Uncertainty principles compared for a linear-plus-quadratic potential in five dimensions

(a) A particle in five dimensions has H = −∇² + V with V = r²/4 + 4r (ħ²/2m = 1). E₀ is its lowest energy. Find which inequalities for the kinetic energy T bound E₀, and how well.
(b) E₀ is its lowest energy with angular momentum ℓ = 1. The rest is as in (a).
(c) E₀ is its lowest energy with angular momentum ℓ = 2. The rest is as in (a).

Bounds are rounded outwards (lower ones down, upper ones up). Gaps and percentages come from the rounded numbers as printed.

(a) The ground state has no node, so work among radial states. Here ∇²ψ = ψ″ + 4ψ′/r, with weight r⁴.

The radial field r^q has divergence (q + 4)r^(q − 1), so Cauchy–Schwarz gives 4T⟨r^(2q)⟩ ≥ (q + 4)²⟨r^(q − 1)⟩². The power means ⟨r^k⟩^(1/k) grow with k.

Hardy, q = −1. T ≥ (9/4)⟨1/r²⟩, so H ≥ U = r²/4 + 4r + 9/(4r²), and
  r²(U − 13/2) = r⁴/4 + 4r³ − 13r²/2 + 9/4 = (r − 1)²(r²/4 + 9r/2 + 9/4) ≥ 0
gives E₀ ≥ 13/2 = 6.5.

Coulomb, q = 0. With s = 1/⟨1/r⟩, T ≥ 4/s², while ⟨r²⟩ ≥ s² and ⟨r⟩ ≥ s. So ⟨H⟩ ≥ F = s²/4 + 4s + 4/s², and
  s²(F − 198/25) = s⁴/4 + 4s³ − 198s²/25 + 4 = (s − 6/5)²(s²/4 + 23s/5 + 69/25) + 16/625 ≥ 0
gives E₀ ≥ 198/25 = 7.92.

Intermediate, q = 1/2. With s = ⟨r⟩, ⟨1/√r⟩² ≥ 1/s and T ≥ 81/(16s²), while ⟨r²⟩ ≥ s² and ⟨r⟩ = s. So ⟨H⟩ ≥ F = s²/4 + 4s + 81/(16s²), and
  s²(F − 43/5) = s⁴/4 + 4s³ − 43s²/5 + 81/16 = s(s − 4/3)²(s/4 + 14/3) + (17/5)(s − 560/459)² + 313/198288 ≥ 0
gives E₀ ≥ 43/5 = 8.6.

Heisenberg, q = 1. With s = √⟨r²⟩, T ≥ 25/(4s²). But ⟨r⟩ ≤ s points the wrong way for 4r, so the minimum of s²/4 + 4s + 25/(4s²), about 9.278, is not shown to be a bound. Numerically it lies above E₀.

Upper bound. The mean energy of any trial state is at least E₀. The state ψ = e^(−a²r²/2) has ⟨rⁿ⁺²⟩/⟨rⁿ⟩ = (n + 5)/(2a²) and ⟨r⟩ = 8/(3√π·a), and kinetic energy 5a²/2. So ⟨H⟩ = 5a²/2 + 5/(8a²) + 32/(3√π·a), which has a minimum near a = 1.13, and a = 9/8 gives E₀ ≤ 405/128 + 40/81 + 256/(27√π) < 9.008.

So 8.600 ≤ E₀ ≤ 9.008, a gap of 4.5% of the zero-point energy. Numerically (uncertified) E₀ ≈ 8.9944. On the same scale the lower bounds 6.500, 7.920 and 8.600 miss it by 28%, 12% and 4.4%, and the upper by 0.15%.

(b) Writing ψ = rYf(r), with Y a spherical harmonic, makes f a radial function in 7 dimensions, with ∇²f = f″ + 6f′/r and weight r⁶.

The radial field r^q has divergence (q + 6)r^(q − 1), so Cauchy–Schwarz gives 4T⟨r^(2q)⟩ ≥ (q + 6)²⟨r^(q − 1)⟩².

Hardy, q = −1. T ≥ (25/4)⟨1/r²⟩, so H ≥ U = r²/4 + 4r + 25/(4r²), and
  r²(U − 46/5) = r⁴/4 + 4r³ − 46r²/5 + 25/4 = r(r − 4/3)²(r/4 + 14/3) + (14/5)(r − 40/27)² + 305/2916 ≥ 0
gives E₀ ≥ 46/5 = 9.2.

Coulomb, q = 0. With s = 1/⟨1/r⟩, T ≥ 9/s², while ⟨r²⟩ ≥ s² and ⟨r⟩ ≥ s. So ⟨H⟩ ≥ F = s²/4 + 4s + 9/s², and
  s²(F − 21/2) = s⁴/4 + 4s³ − 21s²/2 + 9 = (s − 3/2)²(s²/4 + 19s/4 + 15/16) + (9/4)(s − 7/4)² ≥ 0
gives E₀ ≥ 21/2 = 10.5.

Intermediate, q = 1/2. With s = ⟨r⟩, ⟨1/√r⟩² ≥ 1/s and T ≥ 169/(16s²), while ⟨r²⟩ ≥ s² and ⟨r⟩ = s. So ⟨H⟩ ≥ F = s²/4 + 4s + 169/(16s²), and
  s²(F − 167/15) = s⁴/4 + 4s³ − 167s²/15 + 169/16 = (s − 5/3)²(s²/4 + 29s/6 + 17/60) + 4(s − 337/216)² + 113/2916 ≥ 0
gives E₀ ≥ 167/15 > 11.133.

Heisenberg, q = 1. With s = √⟨r²⟩, T ≥ 49/(4s²). But ⟨r⟩ ≤ s points the wrong way for 4r, so the minimum of s²/4 + 4s + 49/(4s²), about 11.76, is not shown to be a bound. Numerically it lies above E₀.

Upper bound. The state f = e^(−a²r²/2) has ⟨rⁿ⁺²⟩/⟨rⁿ⟩ = (n + 7)/(2a²) and ⟨r⟩ = 16/(5√π·a), and kinetic energy 7a²/2. So ⟨H⟩ = 7a²/2 + 7/(8a²) + 64/(5√π·a), which has a minimum near a = 1.08, and a = 11/10 gives E₀ ≤ 847/200 + 175/242 + 128/(11√π) < 11.524.

So 11.133 ≤ E₀ ≤ 11.524, a gap of 3.4% of the height above the bottom of the well. Numerically (uncertified) E₀ ≈ 11.5076. On the same scale the lower bounds 9.200, 10.500 and 11.133 miss it by 20%, 8.8% and 3.3%, and the upper by 0.14%.

(c) Writing ψ = r²Yf(r), with Y a spherical harmonic, makes f a radial function in 9 dimensions, with ∇²f = f″ + 8f′/r and weight r⁸.

The radial field r^q has divergence (q + 8)r^(q − 1), so Cauchy–Schwarz gives 4T⟨r^(2q)⟩ ≥ (q + 8)²⟨r^(q − 1)⟩².

Hardy, q = −1. T ≥ (49/4)⟨1/r²⟩, so H ≥ U = r²/4 + 4r + 49/(4r²), and
  r²(U − 117/10) = r⁴/4 + 4r³ − 117r²/10 + 49/4 = (r − 5/3)²(r²/4 + 29r/6 + 106/45) + (49/36)(r − 43/21)² ≥ 0
gives E₀ ≥ 117/10 = 11.7.

Coulomb, q = 0. With s = 1/⟨1/r⟩, T ≥ 16/s², while ⟨r²⟩ ≥ s² and ⟨r⟩ ≥ s. So ⟨H⟩ ≥ F = s²/4 + 4s + 16/s², and
  s²(F − 51/4) = s⁴/4 + 4s³ − 51s²/4 + 16 = s(s − 2)²(s/4 + 5) + (25/4)(s − 8/5)² ≥ 0
gives E₀ ≥ 51/4 = 12.75.

Intermediate, q = 1/2. With s = ⟨r⟩, ⟨1/√r⟩² ≥ 1/s and T ≥ 289/(16s²), while ⟨r²⟩ ≥ s² and ⟨r⟩ = s. So ⟨H⟩ ≥ F = s²/4 + 4s + 289/(16s²), and
  s²(F − 67/5) = s⁴/4 + 4s³ − 67s²/5 + 289/16 = s(s − 2)²(s/4 + 5) + (28/5)(s − 25/14)² + 23/112 ≥ 0
gives E₀ ≥ 67/5 = 13.4.

Heisenberg, q = 1. With s = √⟨r²⟩, T ≥ 81/(4s²). But ⟨r⟩ ≤ s points the wrong way for 4r, so the minimum of s²/4 + 4s + 81/(4s²), about 14.06, is not shown to be a bound. Numerically it lies above E₀.

Upper bound. The state f = e^(−a²r²/2) has ⟨rⁿ⁺²⟩/⟨rⁿ⟩ = (n + 9)/(2a²) and ⟨r⟩ = 128/(35√π·a), and kinetic energy 9a²/2. So ⟨H⟩ = 9a²/2 + 9/(8a²) + 512/(35√π·a), which has a minimum near a = 1.05, and a = 17/16 gives E₀ ≤ 2601/512 + 288/289 + 8192/(595√π) < 13.845.

So 13.400 ≤ E₀ ≤ 13.845, a gap of 3.2% of the height above the bottom of the well. Numerically (uncertified) E₀ ≈ 13.8312. On the same scale the lower bounds 11.700, 12.750 and 13.400 miss it by 15%, 7.8% and 3.1%, and the upper by 0.10%.